Delsarte–Yudin bounds for 68 pure states on ℂP⁵ with the long-range repulsion −r^(3/2)

N = 68 pure states of a system with 6 levels act as classical particles. Unit vectors x and y have the distance r = √(1 − |⟨x,y⟩|²). The energy E sums −r^(3/2) over all 2278 pairs, and E₀ is its minimum.

Bounds are rounded outwards (lower ones down, upper ones up). Gaps come from the printed bounds, and shares of the gap are rounded so that they add up.

With t = |⟨x,y⟩|², a pair has f(t) = −(1 − t)^(3/4). The zonal polynomials of ℂP⁵ are P₁ = (6t − 1)/5, P₂ = (28t² − 14t + 1)/15, P₃ = (120t³ − 108t² + 24t − 1)/35, P₄ = (495t⁴ − 660t³ + 270t² − 36t + 1)/70, … By the addition theorem, each structure factor S_k = 1 + (1/34) Σ_pairs P_k(t) is a sum of squares. For h = Σ c_k P_k,
E = 2312 c₀ − 34 h(1) + Σ_pairs (f − h) + 34 Σ_(k≥1) c_k S_k,
so E₀ ≥ 2312 c₀ − 34 h(1) if h ≤ f and c₁, c₂, … ≥ 0.

Where should h touch f? The uniform moments are ⟨t^j⟩ = 1/6, 1/21, 1/56, … If S₁ to S_m vanished, a particle's 67 partners would have Σ t^j = 68⟨t^j⟩ − 1 = 31/3, 47/21, 3/14, … up to j = m. Rule m, the Gauss or Radau quadrature for these sums, puts w partners at each root t of a polynomial. As f's derivatives are nonnegative, its Hermite interpolant there is an h ≤ f. Each has c_k ≥ 0, and proves E₀ ≥ 34 Σ w f. The last column is the rule's own 1 + Σ w P_(m+1)(t), which no real configuration can make negative. All entries are calculated from the unrounded t and w.
m | polynomial | t (w) | f(t) | lower bound | S_(m+1)
1 | 201t − 31 | 0.154 (67) | −0.8819 | −2009.07 | −1.2
2 | t(217t − 47) | 0 (19.29), 0.217 (47.71) | −1.000, −0.8327 | −2006.6308 | 0.93
At m = 3, 448t² + 91t − 29 has a root outside (0, 1). Rule 2 has S₄ = 1.4, S₅ = 0.65, S₆ = 1.2, S₇ = 0.96, S₈ = 1.0, and nothing negative up to k = 14, so by duality those degrees add nothing.

For an explicit h of degree 2, round the nodes to 0, 0.2, 0.2 (doubled where h is tangent). Calculated unrounded and shown to 7 decimals, f's divided differences are
order 0: −1, −0.845897, −0.845897
order 1: 0.7705149, 0.7930284
order 2: 0.1125675
h = −1 + 0.7705149t + 0.1125675t(t − 0.2)
= −1 + 0.7480014t + 0.1125675t²
= −0.8699727 + 0.6702377 P₁ + 0.060304 P₂.
Here f − h = t(t − 0.2)² f⁽³⁾(ξ)/6 ≥ 0, h(1) = −0.139431 and E₀ ≥ −2006.637.

The best of 151 numerical descents has, numerically, 68 inequivalent sites, with t from 9×10⁻⁵ to 0.338. Its verified energy gives −2006.6308 ≤ E₀ ≤ −2006.5492. Random positions average −1980.87, so the correlation energy (the amount that the upper bound saves) is 25.68. Relative to the correlation energy, the gap is 9.8% at degree 1 and 0.32% at 2.

Of the remaining gap of 0.0816, Σ (f − h) supplies 97.5% (all shares are uncertified, and from unrounded values). Here the trial's pairs are assigned to the relaxed optimum's nearest shell in t:
r | partners, relaxed | partners, trial | share of gap
0.885 | 47.7 | 44.06 | 55.7%
1.000 | 19.3 | 22.94 | 41.8%
The S_k supply 2.5%. Forbidding P_k at degree 2 adds the last column to the relative gap. A 0 means zero within the solvers' tolerance.
k | c_k | relaxed S_k | trial S_k | share of gap | loss
1 | 0.671 | 0 | 2.3×10⁻⁷ | under 0.1% | 1100%
2 | 0.0613 | 0 | 0.00096 | 2.5% | 9.5%

No slack term can exceed the gap, so a ground state has every r ≥ 0.21 (by interval bounds on the last f − h; the trial's least is 0.814) and S₁ ≤ 0.0816/(34c₁) ≤ 0.0036.